A sum of squares for an Ising–XXZ model on a cube

Each site has a spin ½ with Pauli matrices X, Y, Z, and a string is a product of these. Enclose the lowest eigenvalue E₀ of
  (a) H = Z₁Z₂ + Z₁Z₄ + Z₁Z₅ + Z₂Z₃ + Z₂Z₆ + Z₃Z₄ + Z₃Z₇ + Z₄Z₈ + Z₅Z₆ + Z₅Z₈ + Z₆Z₇ + Z₇Z₈ + 3X₅X₆ + 3Y₅Y₆ + 3X₁X₂ + 3Y₁Y₂
  (b) H = −Z₁Z₂ − Z₁Z₄ − Z₁Z₅ − Z₂Z₃ − Z₂Z₆ − Z₃Z₄ − Z₃Z₇ − Z₄Z₈ − Z₅Z₆ − Z₅Z₈ − Z₆Z₇ − Z₇Z₈ + 4X₁X₂ + 4Y₁Y₂ + 4X₃X₄ + 4Y₃Y₄

Bounds are rounded outwards (lower ones down, upper ones up). Unless stated otherwise, percentages come from the rounded numbers as printed.

(a) Giving each term its own lowest eigenvalue, E₀ ≥ −24. The aim is to write the energy as a constant plus squares A†A, whose means cannot be negative. H is unchanged by the site permutations (1 2)(3 4)(5 6)(7 8) and (1 5)(2 6)(3 7)(4 8). Average the ground state over the group that these generate, and write ≃ between operators that then have equal means. Then H ≃ 2Z₁Z₂ + 4Z₁Z₄ + 2Z₁Z₅ + 2Z₃Z₄ + 2Z₃Z₇ + 6X₁X₂ + 6Y₁Y₂. In A†A, two strings with real coefficients leave a cross term only if they commute, and a relative factor i reverses that. Take
  A₁ = Z₁Z₄ − 3Z₁Z₅ − 3iZ₁Y₅X₆
    A₁†A₁ = 19 − 6Z₄Z₅ + 18X₅X₆ ≃ 19 − 6Z₁Z₈ + 18X₁X₂
  A₂ = 6 + 2Z₁Z₄ + Z₁Z₅ + 2X₁X₂ + 3Y₁Y₂
    A₂² = 54 + 24Z₁Z₄ + 12Z₁Z₅ + 24X₁X₂ + 36Y₁Y₂ + 4Z₄Z₅ − 12Z₁Z₂ ≃ 54 + 24Z₁Z₄ + 12Z₁Z₅ + 24X₁X₂ + 36Y₁Y₂ + 4Z₁Z₈ − 12Z₁Z₂
Let W = 2A₁†A₁ + 3A₂², and compare it with the energy term by term:
operator | coefficient in W | in 18H
Z₁Z₂ | 3·(−12) = −36 | 36
Z₁Z₄ | 3·24 = 72 | 72
Z₁Z₅ | 3·12 = 36 | 36
Z₃Z₄ | 0 | 36
Z₃Z₇ | 0 | 36
X₁X₂ | 2·18 + 3·24 = 108 | 108
Y₁Y₂ | 3·36 = 108 | 108
Z₁Z₈ | 2·(−6) + 3·4 = 0 | 0
1 | 2·19 + 3·54 = 200 | 0
So 18H ≃ W − 200 + 72Z₁Z₂ + 36Z₃Z₄ + 36Z₃Z₇. As ⟨W⟩ ≥ 0 and no string's mean exceeds 1 in size, E₀ ≥ (−200 − 72 − 36 − 36)/18 = −172/9 ≥ −19.1112.

For an upper bound, start from the uniform mixture with X₁X₂ = Y₁Y₂ = Z₃Z₄ = X₅X₆ = Y₅Y₆ = Z₃Z₇ = Z₄Z₈ = −1. With c = cos θ and s = sin θ, U = exp(iθG/2) has U†PU = cP + i·sPG if P anticommutes with G. Apply U in turn for
  G = Y₅X₆Z₈, c₁ = 24/25, s₁ = 7/25
  G = Y₁X₂Z₃, c₂ = 12/13, s₂ = −5/13
  G = Z₂X₅Y₆, c₃ = 40/41, s₃ = 9/41
Only products of the fixed strings have nonzero means in the starting state, so ⟨Z₁Z₂⟩ = ⟨Z₃Z₄⟩ = ⟨Z₃Z₇⟩ = ⟨Z₄Z₈⟩ = ⟨Z₅Z₆⟩ = ⟨Z₇Z₈⟩ = −1, ⟨Z₁Z₄⟩ = ⟨Z₂Z₃⟩ = s₂ = −5/13, ⟨Z₁Z₅⟩ = ⟨Z₂Z₆⟩ = s₁s₂c₃ − c₁s₃ = −4208/13325, ⟨Z₅Z₈⟩ = ⟨Z₆Z₇⟩ = −s₁c₃ + c₁s₂s₃ = −944/2665, ⟨X₅X₆⟩ = ⟨Y₅Y₆⟩ = −c₁c₃ − s₁s₂s₃ = −2433/2665, ⟨X₁X₂⟩ = ⟨Y₁Y₂⟩ = −c₂c₃ = −480/533. This gives ⟨H⟩ = −1 − 5/13 − 4208/13325 − 5/13 − 4208/13325 − 1 − 1 − 1 − 1 − 944/2665 − 944/2665 − 1 + 3·(−2433/2665) + 3·(−2433/2665) + 3·(−480/533) + 3·(−480/533) ≤ −18.9903.

Hence −19.1112 ≤ E₀ ≤ −18.9903, a gap of 0.64% of the trial energy's depth below the spectrum's mean (at 0). Numerically (uncertified) E₀ ≈ −19.0308, so the lower bound has 67% of the slack. Of the unrounded lower bound's slack in the ground state, in shares rounded to add up, the squares in turn hold 40%, 60%, and the leftover terms 0%.

(b) Term by term, E₀ ≥ −28. H is unchanged by the site permutations (1 2)(3 4)(5 6)(7 8) and (1 3)(2 4)(5 7)(6 8). Average the ground state over the group that these generate, and write ≃ between operators that then have equal means. Then H ≃ −2Z₁Z₂ − 2Z₁Z₄ − 4Z₁Z₅ − 2Z₅Z₆ − 2Z₅Z₈ + 8X₁X₂ + 8Y₁Y₂. Take
  A₁ = 2 + Z₃Z₄ − Z₃Z₇ − Z₄Z₈ − Z₇Z₈
    A₁² = 8 + 4Z₃Z₄ − 4Z₃Z₇ − 4Z₄Z₈ − 4Z₇Z₈ ≃ 8 + 4Z₁Z₂ − 8Z₁Z₅ − 4Z₅Z₆
  A₂ = 8Y₁ + 4Y₂ − 4iZ₁X₂ − iX₁Z₄
    A₂†A₂ = 97 + 64Y₁Y₂ + 64X₁X₂ − 16Z₁Z₄ − 32Z₁Z₂
Let W = 4A₁² + A₂†A₂:
operator | in W | in 8H
Z₁Z₂ | 4·4 − 32 = −16 | −16
Z₁Z₄ | −16 | −16
Z₁Z₅ | 4·(−8) = −32 | −32
Z₅Z₆ | 4·(−4) = −16 | −16
Z₅Z₈ | 0 | −16
X₁X₂ | 64 | 64
Y₁Y₂ | 64 | 64
1 | 4·8 + 97 = 129 | 0
So 8H ≃ W − 129 − 16Z₅Z₈. Thus E₀ ≥ (−129 − 16)/8 = −145/8 = −18.125.

For an upper bound, take the uniform mixture with X₁X₂ = Y₁Y₂ = X₃X₄ = Y₃Y₄ = −1, Z₅Z₆ = Z₆Z₇ = Z₅Z₈ = 1. Only products of the fixed strings have nonzero means, so ⟨Z₁Z₂⟩ = ⟨Z₃Z₄⟩ = −1, ⟨Z₁Z₄⟩ = ⟨Z₁Z₅⟩ = ⟨Z₂Z₃⟩ = ⟨Z₂Z₆⟩ = ⟨Z₃Z₇⟩ = ⟨Z₄Z₈⟩ = 0, ⟨Z₇Z₈⟩ = 1. This gives ⟨H⟩ = 1 + 1 − 1 − 1 − 1 − 1 + 4·(−1) + 4·(−1) + 4·(−1) + 4·(−1) = −18.

Hence −18.125 ≤ E₀ ≤ −18, a gap of 0.69% of the trial energy's depth below the spectrum's mean (at 0). Numerically E₀ ≈ −18.1245, so the upper bound has over 99% of the slack. The squares hold 0%, 100%, and the leftover terms 0%.